Closed-form bounds for 1,6-diphenylhexatriene in the Hubbard model

The molecule is C₁₈H₁₆, with the SMILES C(=CC=Cc1ccccc1)C=Cc1ccccc1. Its 18 carbons, numbered in that order, have one π orbital each, and the 19 bonds are 1–2–…–10, 11–12–…–18, 1–11, 5–10 and 13–18. The Hamiltonian is H = −t Σ hᵢⱼ + U Σ nᵢ↑nᵢ↓, where hᵢⱼ = Σσ (c†ᵢσ cⱼσ + h.c.) hops along a bond. Here t = 1 and U = 3, so energies are in units of t.

We bracket E₀, the lowest energy of this finite lattice model with 18 π electrons, from the bond graph and its spectrum. Working figures are rounded, while bounds come from interval arithmetic.

Bounds are rounded outwards (lower ones down, upper ones up), and working figures to the nearest. Gaps and percentages come from the printed bounds.

The graph is bipartite, with the nine atoms 1, 3, 5, 7, 9, 12, 14, 16 and 18 on one sublattice and nine on the other, so by Lieb's theorem the ground state has spin 0. Its adjacency matrix A has no zero eigenvalues, and the eigenvalues are ±x, where y = x² solves y⁹ − 19y⁸ + 149y⁷ − 628y⁶ + 1556y⁵ − 2331y⁴ + 2085y³ − 1046y² + 249y − 16 = 0. So x = 2.1701, 2.1439, 1.7840, 1.4812, 1.2183, 1 (twice), 0.8584 and 0.3111. Dropping the repulsion gives E₀ ≥ −2Σx ≥ −23.935.

At half filling the repulsion equals 1.5Σ(nᵢ − 1)². Give each atom all of its repulsion and half of each hop. Its d neighbours act as one orbital with hopping √d/2, so that star's lowest energy is 0.75 − √(0.5625 + d). With 16 of degree 2 and two of degree 3, E₀ ≥ −16×0.8508 − 2×1.1375 = −15.8878.

Langer and Mattis's bound splits H − 13.5 by spin, into two copies of Tσ + 0.75Σsᵢ(nᵢσ − ½), where Tσ is one spin's hopping and sᵢ = 2nᵢ,−σ − 1 = ±1 is conserved. With s the diagonal matrix of those signs, each is at least −½tr√(A² + 0.5625 − 0.75(As + sA)). Changing sign on one sublattice reverses only the last term, so by concavity it can be dropped:
E₀ ≥ 13.5 − tr√(A² + 0.5625) ≈ 13.5 − 2(2.2960 + 2.2713 + 1.9352 + 1.6603 + 1.4306 + 2×1.2500 + 1.1399 + 0.8120) = −14.5906, and the certified bound is E₀ ≥ −14.591.

For upper bounds, let the two spins fill the negative levels of −A with opposite staggered potentials ±Δ. At Δ = 0.9, with ω = √(x² + Δ²), each eigenvalue ±x contributes −x²/ω to the hopping energy and Δ/ω to the total staggered moment.

x | eigenvalues | ω | x²/ω | Δ/ω
2.1701 | 2 | 2.3493 | 2.0046 | 0.3831
2.1439 | 2 | 2.3251 | 1.9768 | 0.3871
1.7840 | 2 | 1.9982 | 1.5928 | 0.4504
1.4812 | 2 | 1.7332 | 1.2658 | 0.5193
1.2183 | 2 | 1.5147 | 0.9799 | 0.5942
1.0000 | 4 | 1.3454 | 0.7433 | 0.6689
0.8584 | 2 | 1.2437 | 0.5925 | 0.7236
0.3111 | 2 | 0.9523 | 0.1016 | 0.9451

The hopping energy is −20.0012, and the moment per atom is m = 0.59340. Each atom's double occupancy is (1 − mᵢ²)/4, and uneven moments only lower the total, so this spin-density wave's repulsion is at most 13.5(1 − m²) ≈ 8.7463, and E₀ ≤ −11.254. A self-consistent unrestricted determinant reaches −11.276, with |n↑ − n↓| = 0.65 (4, 12), 0.62 (1, 2), 0.61 (3, 11), 0.59 (6, 10, 14, 18), 0.57 (8, 16), 0.56 (7, 9, 15, 17) and 0.47 (5, 13) on the atoms in brackets.

The free determinant Φ can also be mixed with Σ(nᵢ↑ − ½)(nᵢ↓ − ½)Φ. Φ's bond orders pᵢⱼ = (sign A)ᵢⱼ are 0.741 (1–2), 0.532 (1–11), 0.768 (3–4), 0.449 (4–5), 0.594 (5–6), 0.683 (6–7) and 0.655 (7–8) up to symmetry. Before rounding, they have Σp⁴ = 3.434 over all pairs and Σp³ = 5.031 over bonds. By Wick's theorem the new state has norm² v = (18 + 2×3.434)/16 = 1.554, and lies (23.934 + 2×5.031)/(4v) = 5.469 above Φ. This two-state mixture has about −10.434 + 2.7345 − √(2.7345² + 9v), and gives E₀ ≤ −12.332.

A product of singlets puts the six-electron ground state on the hexagons {5, 6, 7, 8, 9, 10} and {13, 14, 15, 16, 17, 18} (at most −4.4333 each) and the two-electron one on 1–2, 3–4 and 11–12 (1.5 − √6.25 = −1.0000 each). The other four bonds average to zero, so E₀ ≤ −11.866.

With the two-state mixture, −14.591 ≤ E₀ ≤ −12.332, a gap of 18% of that state's binding energy from separate atoms. Redoing the closed-form constructions at other U, with Δ retuned (to 0, the free determinant, for U ≤ 1), gives:

U | E₀ ≥ | ≤ spin-density wave | ≤ two-state mixture | ≤ product of singlets | gap to the best of these
0.5 | −21.829 | −21.684 | −21.754 | −19.847 | 0.34%
1 | −19.990 | −19.434 | −19.704 | −17.886 | 1.5%
2 | −16.960 | −14.936 | −15.900 | −14.527 | 6.7%
4 | −12.715 | −8.858 | −8.887 | −9.822 | 29%
8 | −8.133 | −4.662 | 4.459 | −5.512 | 48%
16 | −4.531 | −2.363 | 30.667 | −2.859 | 58%